One qubit and two modes with transverse and rotating-wave coupling

With Pauli matrices X, Y, Z and untruncated oscillators a and b, in units of a's quantum,
H = a†a + 2b†b + 0.4X(a + a†) + [(X − iY)b† + h.c.].
Bound the ground energy E from below, by sums of squares and by constraints on the ground state's moments.

Bounds are rounded outwards (lower ones down, upper ones up). Gaps and percentages come from the printed numbers, unless stated otherwise.

H is real and commutes with Z(−1)^(a†a + b†b). A Ritz state with up to 8 quanta gives E ≤ −1.30558210, which is S ≈ 1.31 below the uncoupled level at 0. Dropping the squares A†A with A = 0.4X + a and 2A†A with A = 0.5X − 0.5iY + b leaves −1.16 − Z, so E ≥ −2.1600, a gap of 0.65 S.

Any other squares A†A may be dropped too, if what remains acts on the qubit alone. Letting A combine a, a†, b, b† and qubit operators of the same symmetry gives −1.5583, closing 70% of that gap. Further terms in A, the best pair first:
Zb and Zb†: −1.3213, 98% closed (in their place, the pair with Za would reach about −1.5049).
Za and Za†: −1.3083, 99.7% closed.

Pruned and rounded, such a certificate is H = R + Σ Qᵢⱼvᵢ†vⱼ, with Q positive semidefinite and given by its lower triangle:
v = (X, iY, a, a†, b, b†, Zb, Zb†),
Q = [0.68; 0.11, 0.4; 0.29, 0.07, 0.95; 0.11, 0.07, 0, 0.05; 0.36, −0.2, −0.05, −0.03, 0.8; 0.21, 0.14, 0.03, 0.05, 0.05, 0.11; −0.42, 0.27, −0.06, −0.09, −0.11, −0.04, 0.95; 0.24, 0.16, 0.09, 0.06, 0.04, 0.11, −0.05, 0.14].
Expanding reproduces H's terms with oscillators, for example:
Xa: 0.29 + 0.11 = 0.4
Xb: 0.36 + 0.21 + 0.27 + 0.16 = 1
iYb: 0.42 + 0.24 + 0.2 + 0.14 = 1
a†a: 0.95 + 0.05 = 1
b†b: 0.8 + 0.11 + 0.95 + 0.14 = 2
iYa: −0.07 + 0.07 = 0
ab: 0.03 − 0.03 = 0
b†a: −0.05 + 0.05 = 0
b²: 0.05 − 0.05 = 0
Zab: 0.09 − 0.09 = 0
What remains is R = −1.38, so E ≥ −1.38. This short version closes 91% of the first gap.

Allowing every A that is linear in the oscillators is the same as minimizing ⟨H⟩ over moments of degree 2 with all ⟨A†A⟩ ≥ 0, and gives −1.3083. An eigenstate also has ⟨[H, O]⟩ = 0, which that optimum violates. Of the most violated cases, these four gain most, with shares from unrounded bounds:
[H, Xa] = −0.4 − Xa + 2(Zab − Zb†a) has the mean 0.033. Imposed alone, it closes 13% of what is left.
[H, iYa] = −0.4Z − iYa − 0.8(Za² + Za†a) − 2(Zab + Zb†a) has the mean −0.041. Imposed alone, it closes 13% of what is left.
[H, Xb] = −1 − Z − 2Xb + 2(Zb² − Zb†b) has the mean 0.023. Imposed alone, it closes 2.3% of what is left.
[H, iYb] = −1 − Z − 2iYb − 0.8(Zab + Za†b) − 2(Zb² + Zb†b) has the mean −0.019. Imposed alone, it closes 1.5% of what is left.
A ground state has ⟨O†[H, O]⟩ ≥ 0 as well, since O cannot lower its energy. The cases that limit the fourth moments are
O = a²: ⟨0.8Xa†²a + 2a†²a²⟩ ≤ 0.
O = ab: ⟨Xa†b†a − iYa†b†a + 0.4Xa†b†b + 3a†b†ab⟩ ≤ 0.
O = b²: ⟨2Xb†²b − 2iYb†²b + 4b†²b²⟩ ≤ 0.

In the table O runs over the products whose commutator fits the degree, and ⟨Oᵢ†[H, Oⱼ]⟩ is a positive matrix.
constraints | moments | lower bound | gap/S | time
degree 2: squares | 17 | −1.3083 | 0.0021 | 10 ms
and [H, O] | 17 | −1.3074 | 0.0014 | 10 ms
and O†[H, O] | 17 | −1.3074 | 0.0014 | 20 ms
degree 4: squares alone | 75 | −1.3083 | 0.0021 | 50 ms
and O†[H, O] for O = a², ab, b² | 75 | −1.3055909 | 6.7e-6 | 40 ms
and [H, O] | 75 | −1.3055873 | 4.0e-6 | 30 ms
and O†[H, O] | 75 | −1.30558221 | 8.4e-8 | 70 ms
Squares of degree 4 alone gain nothing, as their quartic terms cannot cancel. The solver's residuals are bounded with the ground state's ‖aᵏψ‖ ≤ 0.4ᵏ and ‖bᵏψ‖ ≤ 1, which follow from taking those powers for O. Maximizing ⟨H⟩ under the last row's constraints gives E ≤ −1.305565 with no trial state.

With ⟨H⟩ held below the Ritz bound, the sixth row encloses these moments of the equal mixture of ground states:
moment | first row's optimum (uncertified) | proved
⟨Xa⟩ | −0.191 | [−0.1811, −0.1810]
⟨Xb⟩ | −0.456 | [−0.4503, −0.4502]
⟨iYb⟩ | −0.419 | [−0.4220, −0.4219]
⟨a²⟩ | 0.076 | [0.0724, 0.0725]
⟨a†a⟩ | 0.040 | [0.0358, 0.0359]
⟨b†b⟩ | 0.278 | [0.2738, 0.2739]